A ground-state mean from energy bounds: the transverse-field Ising model on a square

Each site has a spin ½ with Pauli matrices X, Y, Z, and a string is a product of these. Enclose ⟨O⟩ in any ground state, for
  (a) H = Z₁Z₂ + 4Z₁Z₄ + 4Z₂Z₃ + Z₃Z₄ − X₁ − X₂ − 4X₃ − 4X₄
    O = X₁ + X₂ + X₃ + X₄
  (b) H = −3Z₁Z₂ − 3Z₁Z₄ − 3Z₂Z₃ − 3Z₃Z₄ − 5X₁ − 5X₂ − 5X₃ − 5X₄
    O = X₁ + X₂ + X₃ + X₄

Bounds are rounded outwards (lower ones down, upper ones up). Percentages come from the rounded numbers as printed.

(a) For an upper bound, take these blocks side by side (unnormalized, with Z = 1 on ↑):
  2|↑↑⟩ + 5|↑↓⟩ + |↓↑⟩ + |↓↓⟩ on sites 1 and 4, with ⟨X₁⟩ = 14/31, ⟨Z₁⟩ = 27/31, ⟨X₄⟩ = 22/31, ⟨Z₄⟩ = ⟨Z₁Z₄⟩ = −21/31
  |↑↑⟩ + |↑↓⟩ + 5|↓↑⟩ + 2|↓↓⟩ on sites 2 and 3, with ⟨X₂⟩ = 14/31, ⟨Z₂⟩ = −27/31, ⟨X₃⟩ = 22/31, ⟨Z₃⟩ = 21/31, ⟨Z₂Z₃⟩ = −21/31
A term's mean is the product of its parts' means in the blocks. This gives ⟨H⟩ = (27/31)·(−27/31) + 4·(−21/31) + 4·(−21/31) + (21/31)·(−21/31) − 14/31 − 14/31 − 4·(22/31) − 4·(22/31) ≤ −13.2174.

If K = H + λO has ⟨K⟩ ≥ L in every state, then in a ground state λ⟨O⟩ is at least L minus the trial energy.

For λ = 1, K = Z₁Z₂ + 4Z₁Z₄ + 4Z₂Z₃ + Z₃Z₄ − 3X₃ − 3X₄. On any set of mutually anticommuting strings P, Σ⟨P⟩² ≤ 1, because the operator Σ⟨P⟩P has the mean Σ⟨P⟩² and squares to that same number. These inequalities can be added with weights. The weighted sets
  2 × {Z₁Z₂}
  9 × {Z₂Z₃, X₃}
  9 × {Z₁Z₄, X₄}
  1 × {Z₃Z₄, X₃}
  1 × {Z₃Z₄, X₄}
add up to 2⟨Z₁Z₂⟩² + 9⟨Z₁Z₄⟩² + 9⟨Z₂Z₃⟩² + 2⟨Z₃Z₄⟩² + 10⟨X₃⟩² + 10⟨X₄⟩² ≤ 22. By Cauchy–Schwarz, with each squared coupling divided by its coefficient in that sum,
  ⟨K⟩² ≤ 22·(1/2 + 16/9 + 16/9 + 1/2 + 9/10 + 9/10) = 6292/45,
so ⟨O⟩ ≥ (−√(6292/45) + 13.2174) ≥ 1.392.

For λ = −3, K = Z₁Z₂ + 4Z₁Z₄ + 4Z₂Z₃ + Z₃Z₄ − 4X₁ − 4X₂ − 7X₃ − 7X₄. The weighted sets
  2 × {Z₁Z₂, X₁}
  4 × {Z₂Z₃, X₂}
  5 × {Z₂Z₃, X₃}
  2 × {Z₁Z₄, X₁}
  7 × {Z₁Z₄, X₄}
  2 × {Z₃Z₄, X₃}
add up to 2⟨Z₁Z₂⟩² + 9⟨Z₁Z₄⟩² + 9⟨Z₂Z₃⟩² + 2⟨Z₃Z₄⟩² + 4⟨X₁⟩² + 4⟨X₂⟩² + 7⟨X₃⟩² + 7⟨X₄⟩² ≤ 22. By Cauchy–Schwarz,
  ⟨K⟩² ≤ 22·(1/2 + 16/9 + 16/9 + 1/2 + 16/4 + 16/4 + 49/7 + 49/7) = 5258/9,
so ⟨O⟩ ≤ (√(5258/9) − 13.2174)/3 ≤ 3.652.

Hence 1.392 ≤ ⟨O⟩ ≤ 3.652, which is 28% of [−4, 4]. Numerically (uncertified) ⟨O⟩ ≈ 2.524.

(b) For an upper bound, start from the state with X₁ = X₂ = X₃ = X₄ = 1. With c = cos θ and s = sin θ, U = exp(iθG/2) has U†PU = cP + i·sPG if P anticommutes with G. Apply U in turn for
  G = Z₂Y₃, c₁ = 24/25, s₁ = 7/25
  G = Z₃Y₄, c₂ = 24/25, s₂ = 7/25
  G = Y₁Z₄, c₃ = 24/25, s₃ = 7/25
  G = Z₁Y₂, c₄ = 24/25, s₄ = 7/25
Only products of the fixed strings have nonzero means in the starting state, so ⟨Z₁Z₂⟩ = s₁s₂s₃c₄ + c₁s₄ = 113232/390625, ⟨Z₁Z₄⟩ = s₃ = 7/25, ⟨Z₂Z₃⟩ = s₁c₄ + c₁s₂s₃s₄ = 113232/390625, ⟨Z₃Z₄⟩ = s₂ = 7/25, ⟨X₁⟩ = c₃c₄ = 576/625, ⟨X₂⟩ = c₁c₄ − s₁s₂s₃s₄ = 357599/390625, ⟨X₃⟩ = c₁c₂ = 576/625, ⟨X₄⟩ = c₂c₃ = 576/625. This gives ⟨H⟩ = −3·(113232/390625) − 3·(7/25) − 3·(113232/390625) − 3·(7/25) − 5·(576/625) − 5·(357599/390625) − 5·(576/625) − 5·(576/625) ≤ −21.8205.

For λ = 3, K = −3Z₁Z₂ − 3Z₁Z₄ − 3Z₂Z₃ − 3Z₃Z₄ − 2X₁ − 2X₂ − 2X₃ − 2X₄. The weighted sets
  1 × {Z₁Z₂, X₁}
  1 × {Z₂Z₃, X₂}
  1 × {Z₁Z₄, X₄}
  1 × {Z₃Z₄, X₃}
add up to ⟨Z₁Z₂⟩² + ⟨Z₁Z₄⟩² + ⟨Z₂Z₃⟩² + ⟨Z₃Z₄⟩² + ⟨X₁⟩² + ⟨X₂⟩² + ⟨X₃⟩² + ⟨X₄⟩² ≤ 4. By Cauchy–Schwarz,
  ⟨K⟩² ≤ 4·(9 + 9 + 9 + 9 + 4 + 4 + 4 + 4) = 208,
so ⟨O⟩ ≥ (−√208 + 21.8205)/3 ≥ 2.466.

From above we keep the trivial ⟨O⟩ ≤ 4.

Hence 2.466 ≤ ⟨O⟩ ≤ 4.000, which is 19% of [−4, 4]. Numerically ⟨O⟩ ≈ 3.527.